A spin-1 Coulomb problem with Rashba coupling

In effective atomic units, H = ½p² + 0.25(S_xp_y − S_yp_x) − 1/r, with spin-1 matrices S. Enclose E, the lowest level with J_z = L_z + S_z = 1, in the 2D continuum.

Bounds are rounded outwards (lower ones down, upper ones up), and each ε up to which W ≥ 0 is proved is rounded down. Gaps and percentages come from the printed numbers.

Without the attraction, H₀ has the lowest band ½p² − √((0.25p_y)² + (0.25p_x)²). Its minimum is at |p| = 0.25, where the energy is E₀ = −0.25²/2 = −0.03125.

Absorbing the coupling into a matrix gauge field costs at most (0.0625 + 0.0625)/2, so the diamagnetic inequality gives E ≥ −2 − 0.0625 = −2.0625. Giving 0.44p² to the attraction puts its lowest level in this sector, n = 1/2, at −2/0.88. Then the band of H₀ − 0.44p² starts at −0.25²/0.24 = −25/96. Together, E ≥ −2.534. From above, the trial function e^(−λr) with n, m, spin = 1/2, 0, +1 has ⟨H⟩ = 0.5λ² − 2λ, and λ = 2 gives E ≤ −2.

To prove E ≥ ε, show that H − ε has no negative eigenvalue. For a share t of the kinetic energy, write H − ε = [t(p² + λ²)/2 − 1/r] + W. The bracket is diagonal in the Sturmians, which are Coulomb functions with the common exponent λ and ⟨1/r⟩ = 1. Its entries are tλn − 1, with n = radial nodes + |m| + ½, so only the first few are negative. If W ≥ 0, then W ≥ WP(PWP)⁻¹PW for any projector P (Aronszajn), and with P on a few Sturmians that leaves a finite matrix. For one function φ, with w = ⟨s, Wφ⟩ on each Sturmian s, the determinant changes sign, so that one negative eigenvalue is lifted, if ⟨φ, Wφ⟩ + Σw²/(tλn − 1) < 0. Sturmians left out of a table have w = 0.

Take t = 0.88, λ = 2 and ε = −2.037. Then the band of H₀ − 0.44p² starts at −0.25²/0.24 = −25/96. That is at least ε + tλ²/2 = −0.277, so W ≥ 0. For the single Sturmian φ with n, m, spin = 1/2, 0, +1,
  Wφ = [0.12/r + 0.037 + 0.25(S_xp_y − S_yp_x)]φ.
The table has each operator's element between s and φ at λ = 1. By scaling, w is their sum with the weights 0.037/2 = 0.0185 and 0.25, plus 0.12 for s = φ.
s (n, m, spin) | overlap | S_xp_y − S_yp_x | w | tλn − 1 | w²/(tλn − 1)
1/2, 0, +1 | 1/2 | 0 | 0.12925 | −0.12 | −0.13921
3/2, 0, +1 | −1/2 | 0 | −0.0092500 | 1.64 | 5.22e-5
3/2, 1, 0 | 0 | 1/2 | 0.12500 | 1.64 | 0.0095274
The last column and ⟨φ, Wφ⟩ = 0.12925 add up to −3.8e-4 < 0. That lifts the bracket's only negative entry, so E ≥ −2.037.

Now P takes all Sturmians with n ≤ N. The upper bound is Rayleigh–Ritz's in the same shells, with its own λ, and both are checked in interval arithmetic.
N | functions | λ | t | lower | upper | gap/binding | seconds, given λ
1/2 | 1 | 2 | 0.88 | −2.0357 | −2.000 | 0.018 | 0.007
3/2 | 3 | 2 | 0.882 | −2.031451 | −2.03100 | 2.3e-4 | 0.009
5/2 | 6 | 2 | 0.88 | −2.0314299 | −2.0314288 | 5.5e-7 | 0.007
The binding energy obeys 2.0001788 ≤ E₀ − E ≤ 2.0001799, and relative gaps use its lower end. The earlier lower bounds fall short of the best upper one by 1.6% (diamagnetic inequality), 25% (shared kinetic energy) and 0.28% (one-function projection).

Perturbation theory from −2 adds −0.03125 (|m| = 1) at second order. Its total, −2.031250, is above the best upper bound by 0.0089% of the binding energy.

At N = 3/2 and λ = 2, a small t leaves more Sturmians with tλn < 1, and a large t makes W ≥ 0 fail sooner:
t | 1/(tλ) | W ≥ 0 is proved up to ε = | lower
0.09 | 5.56 | −0.215 | none found
0.2 | 2.50 | −0.440 | none found
0.5 | 1.00 | −1.063 | −2.03211
0.882 | 0.567 | −2.029 | −2.031451
0.94 | 0.532 | −2.401 | −2.401

The best Ritz function's moments (uncertified), with the first trial's in brackets, are ⟨1/r⟩ ≈ 4.00 (4.00), ⟨r⟩ ≈ 0.500 (0.500), ⟨S_xp_y − S_yp_x⟩ ≈ −0.253 (0) and ⟨S_z⟩ ≈ 0.988 (1.00). The weights of abs(m) = 0 and 1 are 0.9883 and 0.0116, with the rest at higher abs(m).

Other levels, bounded the same way:
sector | level | lower | upper | level − E ≥ | ≤
J_z = 0 | 1 | −2.0618 | −2.0617 | −0.0304 | −0.0302
J_z = 2 | 1 | −0.2834 | −0.2833 | 1.7480 | 1.7482

The sector's lowest level of H + g(S_xp_y − S_yp_x) is concave in g, and its slope is the mean ⟨S_xp_y − S_yp_x⟩. So the chords between lower bounds at ±g and E ≤ −2.0314288 enclose that mean.
g | lower at g | lower at −g | mean ≥ | ≤
0.07 | −2.0516775 | −2.0162488 | −0.290 | −0.216
0.007 | −2.0332253 | −2.0296853 | −0.2567 | −0.2490
0.0008 | −2.0316325 | −2.0312280 | −0.2547 | −0.2510